Four estimates tested against bounds for the Ising model in a tilted field on a pentagon

The bonds ⟨ij⟩ are 1–2, 1–5, 2–3, 3–4, 4–5. With Pauli matrices, H = Σ J ZᵢZⱼ − Σ h Xᵢ − Σ b Zᵢ. On which side of the lowest eigenvalue E₀ do the usual estimates from three moments of a state φ fall?
  (a) J = 2; h = 1; b = 2; φ is spread over all configurations
  (b) J = 2; h = 3; b = 1; φ is built from a configuration of lowest energy

Bounds are rounded outwards (lower ones down, upper ones up), while estimates and Ritz values are rounded to the nearest. Percentages come from the rounded numbers as printed.

(a) No off-diagonal element is positive, so by Perron–Frobenius some ground state is nonnegative and has every symmetry. Up to the site permutations (1 2 3 4 5) and (1 2)(3 5), the amplitudes (with their weights) are ψ₁ on ↑↑↑↑↑ (1), ψ₂ on ↓↑↑↑↑ (5), ψ₃ on ↓↓↑↑↑ (5), ψ₄ on ↓↑↓↑↑ (5), ψ₅ on ↓↓↓↑↑ (5), ψ₆ on ↓↓↑↓↑ (5), ψ₇ on ↓↓↓↓↑ (5), ψ₈ on ↓↓↓↓↓ (1). The weight w counts the configurations that share an amplitude. H is symmetric for the squared norm Σ wψ², and ⟨H⟩ = Σ wψ(Hψ)/Σ wψ². On the amplitudes, H acts as
  (Hψ)₁ = −5ψ₂
  (Hψ)₂ = −ψ₁ − 4ψ₂ − 2ψ₃ − 2ψ₄
  (Hψ)₃ = −2ψ₂ − 2ψ₅ − ψ₆
  (Hψ)₄ = −2ψ₂ − 8ψ₄ − ψ₅ − 2ψ₆
  (Hψ)₅ = −2ψ₃ − ψ₄ + 4ψ₅ − 2ψ₇
  (Hψ)₆ = −ψ₃ − 2ψ₄ − 4ψ₆ − 2ψ₇
  (Hψ)₇ = −2ψ₅ − 2ψ₆ + 8ψ₇ − ψ₈
  (Hψ)₈ = −5ψ₇ + 20ψ₈

φ = (1, 1, 1, 1, 1, 1, 1, 1) has Hφ = (−5, −9, −5, −13, −1, −9, 3, 15) and H²φ = (45, 77, 29, 141, 13, 61, 29, 285). Its means of H, H² and H³ are −160/32, 2080/32, −11680/32, so its energy is η = −5, with variance σ² = 40 and third central moment κ = 360. In the span of φ and Hφ, the Ritz values are η + y ± √(y² + σ²) with y = κ/(2σ²), here −1/2 ± √(81/4 + 40) ≈ −8.262, 7.262, and φ's squared overlap with the lower state is p = [1 + y/√(y² + σ²)]/2 ≈ 0.790.

For any positive ψ, the lowest level is a weighted average of the entry-by-entry ratios Hψ/ψ, as the overlap of ψ with that nonnegative ground state shows. So the least ratio is a lower bound (Barta), while ⟨H⟩ is an upper bound. ψ = (11, 20, 7, 45, 5, 18, 3, 1) gives Hψ = (−100, −195, −68, −441, −45, −175, −23, 5), with ratios of about −9.09, −9.75, −9.71, −9.8, −9, −9.72, −7.67, 5. The least gives E₀ ≥ −49/5 = −9.8, and ⟨H⟩ = (−1100 − 19500 − 2380 − 99225 − 1125 − 15750 − 345 + 5)/(121 + 2000 + 245 + 10125 + 125 + 1620 + 45 + 1) ≤ −9.7619.

Hence −9.8 ≤ E₀ ≤ −9.7619, a gap of 2.2% of the trial energy's depth below the best unsymmetrized configuration (at −8). Numerically (uncertified) E₀ ≈ −9.7647, so the lower bound has 93% of the slack.

Set against that enclosure, the estimates from φ (with the Ritz values and p unrounded) are
  Weinstein, η − σ: −11.325, below E₀
  Temple, η − σ²/(β − η) with the upper Ritz value for β: −8.262, above E₀
  Davidson, which multiplies the lower Ritz value's gain on η by 2 − p: −8.948, above E₀
  connected moments, η − σ⁴/κ: −9.444, above E₀
Temple's formula has returned the lower Ritz value, an upper bound: it needs a β that is at most the second level.

(b) Now
  (Hψ)₁ = 5ψ₁ − 15ψ₂
  (Hψ)₂ = −3ψ₁ − ψ₂ − 6ψ₃ − 6ψ₄
  (Hψ)₃ = −6ψ₂ + ψ₃ − 6ψ₅ − 3ψ₆
  (Hψ)₄ = −6ψ₂ − 7ψ₄ − 3ψ₅ − 6ψ₆
  (Hψ)₅ = −6ψ₃ − 3ψ₄ + 3ψ₅ − 6ψ₇
  (Hψ)₆ = −3ψ₃ − 6ψ₄ − 5ψ₆ − 6ψ₇
  (Hψ)₇ = −6ψ₅ − 6ψ₆ + 5ψ₇ − 3ψ₈
  (Hψ)₈ = −15ψ₇ + 15ψ₈

φ = (0, 0, 0, 1, 0, 0, 0, 0) has Hφ = (0, −6, 0, −7, −3, −6, 0, 0) and H²φ = (90, 48, 72, 130, 12, 72, 54, 0). Its means of H, H² and H³ are −35/5, 650/5, −8330/5, so η = −7, with σ² = 81 and κ = 378. The Ritz values are −14/3 ± √(49/9 + 81) ≈ −13.964, 4.631, and p ≈ 0.625.

ψ = (26, 37, 28, 57, 24, 46, 21, 10) gives Hψ = (−425, −625, −476, −969, −393, −782, −345, −165), with ratios of about −16.35, −16.89, −17, −17, −16.375, −17, −16.43, −16.5. The least gives E₀ ≥ −17, and ⟨H⟩ = (−11050 − 115625 − 66640 − 276165 − 47160 − 179860 − 36225 − 1650)/(676 + 6845 + 3920 + 16245 + 2880 + 10580 + 2205 + 100) ≤ −16.9012.

Hence −17 ≤ E₀ ≤ −16.9012, a gap of 1.0% of the trial energy's depth below the best unsymmetrized configuration (at −7). Numerically E₀ ≈ −16.9038, so the lower bound has 97% of the slack.

Set against that enclosure, the estimates from φ (with the Ritz values and p unrounded) are
  Weinstein: −16.000, above E₀
  Temple: −13.964, above E₀
  Davidson: −16.572, above E₀
  connected moments: −24.357, below E₀
Weinstein's interval η ± σ always holds some level, but here not the lowest.